Can H₄³⁺ as a rhombus hold together at any size?

Nuclei 1,2 (charge 1) are at height z = 0, 0.5a from the z axis, at azimuths 0° and 180°; nucleus 3 (charge 1) is at (0,0,0.8a); nucleus 4 (charge 1) is at (0,0,−0.8a). They are held fixed. An electron in ℝ³, at distances r₁, …, r₄ from them, has H = −½Δ − 1/r₁ − 1/r₂ − 1/r₃ − 1/r₄ in atomic units. Does its ground energy E(a), plus the nuclear repulsion, ever fall below hydrogen's −0.5? If the charges are multiplied by t, below which t* does some size fall under the scaled atom's −0.5t²?

Bounds are rounded outwards (lower ones down, upper ones up), with coefficients of −1/a² rounded up and sizes after "up to" rounded down. The gap comes from the printed bounds.

The point group D₂h makes the sites within {1,2} and {3,4} equivalent. The repulsion is u/a with u = 4/0.943 + 1/1 + 1/1.6, which with exact distances is between 5.86 and 5.87. So H₄³⁺ can be bound only where B = a(−0.5 − E) exceeds u.

Large a. For any vector field F, ‖∇ψ + Fψ‖² ≥ 0 shows that E is above the least value of W = potential + ½div F − ½F². Take F radial, of size Z(1 − r²/(0.47a)²), within 0.47a of each nucleus Z, and zero elsewhere. There the other charges Z′, at distances xa, attract by at most Φ/a + Gr/a², with Φ = Σ Z′/x and G = Σ Z′/(x(x − 0.47)). So W ≥ −Z²/2 − Φ/a − Gr/a² + (Z²r²/2 − 2Zr)/(0.47a)². Minimizing over r leaves −Z²/2 − Φ/a − (2 + 0.2209G/Z)²/(0.4418a²). Outside, W is harmonic, and it jumps up on leaving a sphere, so it is no lower. With exact distances and Φ and G rounded up, E is above the least of these:
site 1: Φ = 2/0.943 + 1/1 ≈ 3.12 and G = 2/(0.943×0.473) + 1/(1×0.53) ≈ 6.37, giving −0.5 − 3.12/a − 26.3/a²;
site 3: Φ = 2/0.943 + 1/1.6 ≈ 2.75 and G = 2/(0.943×0.473) + 1/(1.6×1.13) ≈ 5.04, giving −0.5 − 2.75/a − 22/a².

Small a. E rises with a (Lieb–Simon) from the united atom's −8, so B ≤ u up to a = 5.86/7.5 ≥ 0.78. Birman–Schwinger floors carry that on. They keep 6 shells of Sturmians a site, and overstate the attraction by giving all later shells the next one's strength, 1/7:
E(0.78) ≥ −4.12 covers a ≤ 5.86/3.62, so up to 1.6.
E(1.6) ≥ −2.67 covers a ≤ 5.86/2.17, so up to 2.7.
E(2.7) ≥ −1.86 covers a ≤ 5.86/1.36, so up to 4.3.
E(4.3) ≥ −1.35 covers a ≤ 5.86/0.85, so up to 6.8.
E(6.8) ≥ −1.07 covers a ≤ 5.86/0.57, so up to 10.
From 10 on, the large-a formula gives B ≤ 5.8 ≤ 5.86. So no size of this H₄³⁺ is bound. With 1, 2, 3 and 4 shells the steps only get to 2.1, 3.8, 5.6 and 7.4. It takes 5 steps with 6 shells (0.1 s) and 5 steps with 8 shells (0.3 s).

Charges times t, at size a/t, have t² times the energy and t³ times the repulsion, so t* = sup B/u. (Below it the cluster beats one atom and bare nuclei, though it may still break up in other ways.) The floors below use 17 shells, or where starred Neumann bracketing with a sphere around each nucleus. Between rows E rises, and a²E lies above its chord, being a minimum of functions linear in a. That gives a ceiling on B throughout the stretch from the row before. The last column, from Gaussians, is uncertified.
a | E ≥ | B ≤ | B ≤, throughout | B ≈
0.5 | −5.091 | 2.30 | 2.55 | 2.30
1 | −3.577 | 3.08 | 3.08 | 3.08
1.5 | −2.779 | 3.42 | 3.42 | 3.42
2 | −2.286 | 3.58 | 3.58 | 3.57
2.5 | −1.952 | 3.63 | 3.64 | 3.63
3 | −1.710 | 3.63 | 3.65 | 3.63
4 | −1.387 | 3.55 | 3.64 | 3.54
5 | −1.185 | 3.43 | 3.55 | 3.41
6 | −1.053 | 3.32 | 3.43 | 3.30
8 | −0.9033 | 3.23 | 3.35 | 3.17
10 | −0.8251 | 3.26 | 3.30 | 3.14
12 | −0.7771 | 3.33 | 3.35 | 3.13
15 | −0.7335 | 3.51 | 3.53 | 3.12
20 | −0.6980 | 3.96 | 4.00 | 3.12
25 | −0.6647* | 4.12 | 4.20 | 3.12
Beyond 25, the large-a formula gives B ≤ 4.18. At a = 2.5 a Sturmian trial function has E ≤ −1.949, so B reaches 3.62. The ceiling 4.2 comes from 20 ≤ a ≤ 25, where B is really about 3.12, so most of the slack there is in the floors. So 3.62/5.87 ≤ t* ≤ 4.2/5.86, or t* is in [0.616, 0.717], a gap of 16% of the lower end.